Casimir inequalities for the spin-3/2 Heisenberg bond-alternating chain

Each cell n ∈ ℤ has spins aₙ and bₙ of length 3/2 (ħ = 1), and

H = Σₙ [aₙ·bₙ + 2 bₙ·aₙ₊₁].

Bound the ground-state energy per cell, e, in exact rationals by adding angular momenta.

Bounds and percentage ranges are rounded outwards (lower ends down, upper ends up). The gap and percentages come from the printed bounds.

Averaged over n, let x = ⟨aₙ·bₙ⟩ and y = ⟨bₙ·aₙ₊₁⟩, so that e = x + 2y. A block here is two groups of spins, with one coupling inside each and one between them. The pairs in a group of total length A add up to [A(A + 1) − Σs(s + 1)]/2, and groups of lengths A ≥ B have a scalar product in [−B(A + 1), AB]. A block's lowest level is a linear inequality on the means, and a linear program combines these.

Single bonds give x ≥ −15/4 and y ≥ −15/4, so e ≥ −15/4 − 15/2 = −45/4 = −11.25.

Blocks of three spins:
- b₁·(a₁ + a₂) ≥ −3/2×(3 + 1), so x + y ≥ −6 (the last optimum had −15/2).
Then e = (x + y) + y ≥ −6 − 15/4 = −39/4 = −9.75. An optimal point is x = −9/4, y = −15/4. Such blocks of four, five or six gain nothing in x and y alone.

All two-group blocks of up to six among seven consecutive spins (ordered a₁, b₁, a₂, …), with 9 unknowns, stay at −39/4.

From above, take products of blocks in which two groups at full length are coupled to their least total spin. The projection theorem gives the moments, and a bond between blocks has their product. Periods of 1, 2, 3 and 4 cells were searched.
- Single spins, repeated every cell: point a₁ up and b₁ down. Then x = −9/4 and y = −9/4, so e ≤ −27/4 = −6.75.
- Pairs, repeated every cell: couple b₁ with a₂ to a singlet, so that ⟨b₁·a₂⟩ = −15/4. Then x = 0 and y = −15/4, so e ≤ −15/2 = −7.5.
- Up to five spins: nothing lower was found.

Numerically, locally translation-invariant density matrices on 6 spins certify e ≥ −8.908 (0.6 s for the best cluster tried), and a matrix-product state of bond dimension 32 certifies e ≤ −8.727 (0.9 s). The gap between the rational bounds −39/4 and −15/2 is 2.25, about 26% of |e| ≈ 8.727. By the numerical bounds, the rational lower bound's own error is 37 to 46% of that gap.

The matrix-product state has x = −2.290 and y = −3.219 (uncertified). Its excess over −39/4 is the sum of each inequality's slack times its multiplier:

inequality | slack | multiplier | product
x + y ≥ −6 | 0.491 | 1 | 0.491
y ≥ −15/4 | 0.531 | 1 | 0.531

These products, from the rounded means, add up to 1.022.

With coupling J on the y bonds, e = x + Jy. The inequalities above give:

J | optimal x, y | e ≥
0 to 1 | −15/4, −9/4 | −15/4 − (9/4)J
1 to 4 | −9/4, −15/4 | −9/4 − (15/4)J